The best shape of cluster for the extended Hubbard model on the stacked honeycomb lattice at n = 2/3

Spin-½ electrons move on an infinite three-dimensional lattice with sites A and B in each cell. Each cell's bonds, with the far end's cell offset in brackets, are of two types:
  α: A–B, B–A(1,0,0), B–A(0,1,0), with t = 1, V = −0.5
  β (between layers): A–A(0,0,1), B–B(0,0,1), with t = 0.25, V = −0.12
Each site has five bonds.

  H = Σ_bonds [−t T_ij + V n_i n_j] + Σ_sites U d_i,

with T_ij = Σ_σ (c†_iσ c_jσ + h.c.), n_i = n_i↑ + n_i↓ and d_i = n_i↑ n_i↓. Here U = 4. There are n = 2/3 electrons per site, or 4/3 per cell, and e is the ground-state energy per site.

Which of these clusters of six sites gives the highest lower bound on e? Sites are named by position, so B100 is site B of cell (1,0,0).
  (a) A000 B000 A001 A002 A003 A004
  (b) A000 A001 B001 B002 B003 A012
  (c) A001 B001 B002 B003 A010 A011
  (d) A000 B000 B001 A010 A101 A102
  (e) B000 A001 B001 B002 A011 A101
  (f) A000 B000 A001 B001 B002 A010
  (g) A000 B000 A001 B001 A010 A101
  (h) A000 B000 A001 B001 A010 A100
  (i) A000 B000 A001 B001 A010 A011

Bounds are rounded outwards (lower ones down, upper ones up). Gaps come from the printed numbers.

Averaging a ground state over the lattice's symmetries keeps its energy and gives equivalent terms equal means. All sites are equivalent. So if a cluster operator h has the same total coefficient, for each type of term, as one cell of H − μ Σ n_i, then 2e − (4/3)μ = ⟨h⟩, which is at least the lowest level λ of h over all sectors of particle number and Sᶻ. Each bound has its own best μ, and a cluster's means refer to a mixture of the lowest states of h with the right density. A cell has three α bonds and two β bonds, so with the sites numbered as listed, equal weights are:
cluster | bonds | shape | weight of a bond (α, β) | of a site
(a) | α 12, β 13 34 45 56 | path | 3, 1/2 | 1/3
(b) | α 23 46, β 12 34 45 | tree | 3/2, 2/3 | 1/3
(c) | α 12 26, β 23 34 56 | tree | 3/2, 2/3 | 1/3
(d) | α 12 24 35, β 23 56 | tree | 1, 1 | 1/3
(e) | α 23 35 36, β 13 34 | star | 1, 1 | 1/3
(f) | α 12 26 34, β 13 24 45 | 4-ring, two dangling sites | 1, 2/3 | 1/3
(g) | α 12 25 34 46, β 13 24 | 4-ring, two dangling sites | 3/4, 1 | 1/3
(h) | α 12 25 26 34, β 13 24 | 4-ring, two dangling sites | 3/4, 1 | 1/3
(i) | α 12 25 34 46, β 13 24 56 | two 4-rings | 3/4, 2/3 | 1/3

Upper bounds come from trial states. Uncorrelated sites, filled at random so as to minimize just the on-site terms, have energy −29/75. A Hartree–Fock state in a doubled cell (local spins up to 0.14, hardly any net spin) gives e ≤ −1.2237. Separate rods holding 8/15 of the bonds, in matrix-product states of bond dimension 120, give e ≤ −1.2588. A gap is the distance from a lower bound to −1.2588, relative to the energy −29/75 + 1.2588 ≈ 0.8721 gained over the uncorrelated sites.

Each bound is at its best μ. N lists the particle numbers in one optimal mixture, with uncertified probabilities.
cluster | equal weights | optimized weights | gap | N | seconds
(a) | −3.3048 | −2.1676 | 104% | 3 (0.156), 4 (0.688), 5 (0.156) | 1
(b) | −2.9493 | −2.0896 | 95% | 3 (0.03), 4 (0.94), 5 (0.03) | 1
(c) | −2.4890 | −1.9812 | 83% | 3 (0.262), 4 (0.557), 5 (0.104), 6 (0.074), others (0.003) | 1
(d) | −2.3563 | −1.9818 | 83% | 3 (0.313), 4 (0.374), 5 (0.313) | 0.7
(e) | −2.0676 | −1.6760 | 48% | 2 (0.356), 5 (0.578), 6 (0.066) | 0.4
(f) | −2.3365 | −1.9573 | 80% | 3 (0.317), 4 (0.366), 5 (0.317) | 2
(g) | −2.0589 | −1.9475 | 79% | 4 | 0.5
(h) | −1.9864 | −1.7074 | 51% | 2 (0.06), 3 (0.06), 4 (0.70), 5 (0.18) | 0.8
(i) | −2.0267 | −1.9295 | 77% | 4 | 0.2

Cluster (e) is best after optimization, while with equal weights (h) is best. More bonds do not settle it: (i) has 7, against 5 in (e). Reweighting helps (a) most, by 1.1372.

The weights of (a), at μ = −2.7, round to
  h = −3 T_12 − 0.28 T_13 − 0.19 T_34 − 0.03 T_45 + 3.97 d_1 + 3.43 d_2 + 0.4 d_3 + 0.17 d_4 + 0.03 d_5 − 1.5 n_1 n_2 − 0.1 n_1 n_3 − 0.1 n_3 n_4 − 0.04 n_4 n_5 + 2.58 n_1 + 2.46 n_2 + 0.18 n_3 + 0.14 n_4 + 0.04 n_5.
With 0, 1, 2, … electrons the lowest levels are about 0.00, −0.54, −0.741, −0.741, −0.741, −0.736, −0.733, −0.69, −0.62, −0.30, 0.15, 5.70, 11.84. The proved minimum gives e ≥ [−0.7412 − 2.7 × 4/3]/2 = −2.1706. A separate certificate, not shown, has less rounded coefficients, and its own minimum over all particle numbers gives −2.1676.

The weights of (h), at μ = −0.93, round to
  h = −0.99 T_12 − 1.99(T_25 + T_26)/2 − 0.02 T_34 − 0.01 T_13 − 0.49 T_24 + 1.06 d_1 + 5.03 d_2 + 0.04 d_3 + 0.07 d_4 + 1.8(d_5 + d_6)/2 − 0.38 n_1 n_2 − 1.11(n_2 n_5 + n_2 n_6)/2 − 0.01 n_3 n_4 − 0.06 n_1 n_3 − 0.18 n_2 n_4 + 0.14 n_1 + 1.11 n_2 + 0.04 n_3 + 0.12 n_4 + 0.45(n_5 + n_6)/2.
The levels are about 0.00, −1.20, −2.169, −2.174, −2.175, −2.181, −2.169, −2.151, −2.07, −1.54, −0.97, 1.07, 4.76. The proved minimum gives e ≥ [−2.1809 − 0.93 × 4/3]/2 ≥ −1.7105. A separate certificate with less rounded coefficients gives −1.7074.

For (e), at μ = −0.92, h is the sum over rows of the coefficient times the average of the operators.
operators | equal share | mean at equal shares (uncertified) | optimized coefficient, rounded
d_i, total 8:
  d_1, d_4 | 1/3 | 0.00006 | 0.03
  d_2, d_5, d_6 | 1/2 | 0.07 | 3
  d_3 | 1/6 | 0.29 | 4.97
n_i, total 1.84:
  n_1, n_4 | 1/3 | 0.02 | 0.14
  n_2, n_5, n_6 | 1/2 | 0.93 | 0.54
  n_3 | 1/6 | 1.17 | 1.16
The terms that leave no choice add −3(T_23 + T_35 + T_36)/3 − 0.5(T_13 + T_34)/2 − 1.5(n_2 n_3 + n_3 n_5 + n_3 n_6)/3 − 0.24(n_1 n_3 + n_3 n_4)/2.
The levels are about 0.00, −1.17, −2.120, −2.122, −2.124, −2.128, −2.131, −2.130, −2.100, −1.49, −0.90, 1.15, 4.72. The proved minimum gives e ≥ [−2.1307 − 0.92 × 4/3]/2 ≥ −1.6787. A separate certificate with less rounded coefficients gives −1.6760. Equal weights let ⟨n_3⟩ exceed ⟨n_1⟩ by 1.15, and the optimum brings both to about 0.67.

The gap 0.4172 of (e) splits among the terms of H by the difference of their uncertified means:
term | coefficient per site | mean in the bound | in the best trial state | part of the gap
T_ij on α bonds | −1.5 | 0.9787 | 0.7170 | 0.3926
T_ij on β bonds | −0.25 | 0.3094 | 0.0000 | 0.0774
d_i | 4 | 0.0481 | 0.0410 | −0.0284
n_i n_j on α bonds | −0.75 | 0.3566 | 0.3916 | −0.0263
n_i n_j on β bonds | −0.12 | 0.4609 | 0.4463 | 0.0018
These approximate parts add up to 0.4171.

Two shapes can share H, each adding its own λ. Pairing (e) with (a), (b), (c), (d), (f), (g), (h) or (i) gains nothing at this precision.

Result: −1.6760 ≤ e ≤ −1.2588, a gap of 48%. The lower bound comes from the separate certificate for cluster (e). The best mean-field energy found, −1.2237, is too high by 0.0351 to 0.4523.

With U and V tripled, the optimized bounds become (a) −2.4490, (b) −2.4049, (c) −2.3150, (d) −2.3116, (e) −2.1636, (f) −2.2840, (g) −2.2716, (h) −2.1705 and (i) −2.2474, so the lead is unchanged.